Weighted cluster bounds for the depleted Kondo model on the square lattice at n = 3/4

Spin-½ electrons move on an infinite two-dimensional lattice with sites A and B in each cell. Each site i of kind B also has a localized spin ½, labelled i′. Each cell's bonds, with the far end's cell offset in brackets, are A–B, B–A(1,0), B–A(0,1), B–A(1,1). Each site has four bonds.

  H = −Σ_bonds t T_ij + Σ_sites J_K S_i·S_i′,

with T_ij = Σ_σ (c†_iσ c_jσ + h.c.), n_i = n_i↑ + n_i↓ and S_i the spin at i. Here t = 1; J_K = 0 on A; J_K = 4 on B. There are n = 3/4 electrons per site, or 3/2 per cell, and e is the ground-state energy per site. How well do clusters of 2 to 6 sites, and stars, bound e from below?

Bounds are rounded outwards (lower ones down, upper ones up), and levels are rounded down unless marked “about”. Unless stated otherwise, gaps and percentages come from the printed numbers.

Single bonds. Sharing each site's terms equally among its bonds writes H as a sum of two-site operators h.
  4 per cell (1 = A, 2 = B): h = −T_12 + S_2·S_2′. With N = 0 to 4 electrons the lowest levels are 0, −0.375 − 0.125√73 ≥ −1.4431, −2.0610, −0.375 − 0.125√73 ≥ −1.4431 and 0.
A bond holds N = 3/2 on average, and the cheapest mixture has N = 1 and 2, with weights 1/2 and 1/2, so e ≥ 2 × [1/2 × (−1.4431) + 1/2 × (−2.061)] = −3.5041.

Stars. Give each site its own terms, with μ = −1, and half of each of its bonds. Its neighbours then enter through a single orbital 2, with hopping ½√(Σt²).
  A: Σt² = 4 × 1², so h = −T_12 + n_1, with lowest levels 0, 0.5 − 0.5√5 ≥ −0.6181, 1 − √5 ≥ −1.2361, 1.5 − 0.5√5 ≥ 0.3819 and 2 for N = 0 to 4.
  B: Σt² = 4 × 1², so h = −T_12 + 4 S_1·S_1′ + n_1, with lowest levels 0, −1 − √2 ≥ −2.4143, −2.4104, −√5 ≥ −2.2361 and 2 for N = 0 to 4.
So e ≥ [−1.2361 − 2.4143 − 1 × 1.5]/2 = −2.5752.

Upper bounds come from trial states. Uncorrelated sites, filled at random so as to minimize just the on-site terms, have energy −1.5. A Fermi sea among frozen local spins (a net spin of 0.13 per site) gives e ≤ −1.6742. Separate strips holding 3/4 of the bonds, in matrix-product states of bond dimension 120, give e ≤ −2.0085. A gap is the distance from a lower bound to −2.0085, relative to the energy −1.5 + 2.0085 = 0.5085 gained over the uncorrelated sites.

Anderson's clusters. Averaging a ground state over the lattice's symmetries keeps its energy and gives equivalent terms equal means. So if a cluster operator h has the same total coefficient, for each type of term, as one cell of H − μ Σ n_i, then 2e − 1.5μ = ⟨h⟩, which is at least the lowest level λ of h over all sectors of particle number and Sᶻ. Each bound has its own best μ, and a cluster's means refer to a mixture of the lowest states of h with the right density. The table gives the lower bound on e when each total is shared equally, and when the shares are optimized. Sites are named by position, so B10 is site B of cell (1,0).
row | sites | shape | bonds | largest sector | equal weights | optimized | gap | seconds
(a) | A00 B00 A01 | path | 2 | 18 | −3.0202 | −3.0202 | 199% | <0.1
(b) | B00 A01 B01 A11 | 4-ring | 4 | 104 | −2.6893 | −2.6893 | 134% | <0.1
(c) | A00 B00 A01 A10 | star | 3 | 52 | −2.5620 | −2.5620 | 109% | <0.1
(d) | A00 B00 A01 B01 A11 | 4-ring, one dangling site | 5 | 325 | −2.5631 | −2.4937 | 95% | 0.4
(e) | A00 B00 A01 A10 A11 | star | 4 | 200 | −2.3074 | −2.3074 | 59% | 0.1
(f) | B00 A01 B01 A10 B10 A11 | two 4-rings | 7 | 2136 | −2.5261 | −2.4585 | 88% | 1
(g) | A00 B00 A01 B01 A10 A11 | 4-ring, two dangling sites | 6 | 1250 | −2.4599 | −2.3074 | 59% | 2
With equal weights (d), (f) and (g) each lose to some smaller cluster. At equal size, optimized (c) beats (b), (e) beats (d) and (g) beats (f) despite having fewer bonds.

Number the sites as listed, from 1. Row (d) has bonds 12 23 25 34 45. Its optimized weights, at μ = −0.1, round to
  h = −1.02 T_12 − 2.33(T_23 + T_25)/2 − 0.65(T_34 + T_45)/2 + 3.52 S_2·S_2′ + 0.48 S_4·S_4′ + 0.1 n_1 + 0.13 n_2 − 0.03 n_4.
With 0, 1, 2, … electrons the lowest levels are about 0.00, −3.57, −4.44, −4.836, −4.840, −4.840, −4.840, −4.70, −4.29, −3.38, 0.40. The proved minimum gives e ≥ [−4.8397 − 0.1 × 1.5]/2 ≥ −2.4949. A separate certificate, not shown, has less rounded coefficients, and its own minimum over all particle numbers gives −2.4937.

Row (f) has bonds 12 14 16 23 36 45 56. Its optimized weights, at μ = −0.39, round to
  h = −1.93(T_12 + T_14)/2 − 1.11 T_16 − 0.39(T_23 + T_45)/2 − 0.57(T_36 + T_56)/2 + 3.3 S_1·S_1′ + 0.7(S_3·S_3′ + S_5·S_5′)/2 + 0.19(n_2 + n_4)/2 + 0.2 n_6 + 0.29 n_1 + 0.1(n_3 + n_5)/2.
The levels are about 0.00, −3.14, −3.80, −4.15, −4.332, −4.332, −4.26, −4.08, −3.91, −3.55, −3.04, −2.10, 1.56. The proved minimum gives e ≥ [−4.3324 − 0.39 × 1.5]/2 = −2.4587. A separate certificate with less rounded coefficients gives −2.4585.

Row (g) has bonds 12 23 25 26 34 46. In its certificate, at μ = 0, h is the sum over rows of the coefficient times the average of the operators.
operators | equal share | mean at equal shares (uncertified) | optimized coefficient, rounded
T_ij, total −4:
  T_12, T_25 | 1/3 | 0.97 | −2
  T_23, T_26 | 1/3 | 0.70 | −2
  T_34, T_46 | 1/3 | 0.86 | 0
S_i·S_i′ on B, total 4:
  S_2·S_2′ | 1/2 | −0.28 | 4
  S_4·S_4′ | 1/2 | −0.48 | 0
The levels are about 0.00, −4.00, −4.615, −4.615, −4.615, −4.615, −4.615, −4.615, −4.615, −4.615, −4.615, −4.00, 0.00. The proved minimum gives e ≥ −4.6147/2 ≥ −2.3074. Equal weights let ⟨T_12⟩ exceed ⟨T_23⟩ by 0.27, and the optimum brings both to about 0.79. Site 4 ends up unused.

Reweighting (g) gains 0.1525, or 34% of its gap at equal weights. By the unrounded bounds of separate runs, reweighting only S_i·S_i′ gives 13% of that gain, only T_ij gives 9% and only n_i gives under 1%. Reweighting all but S_i·S_i′ gives 9%, all but T_ij gives 13% and all but n_i gives over 99%.

The gap 0.2989 of (g) splits among the terms of H by the difference of their uncertified means:
term | coefficient per site | mean in the bound | in the best trial state | part of the gap
T_ij | −2 | 0.79154 | 0.46630 | 0.6505
S_i·S_i′ on B | 2 | −0.36212 | −0.53796 | −0.3517
These approximate parts add up to 0.2988.

Result: −2.3074 ≤ e ≤ −2.0085, a gap of 59%. The lower bound comes from row (g), as worked above. The best mean-field energy found, −1.6742, is too high by 0.3343 to 0.6332.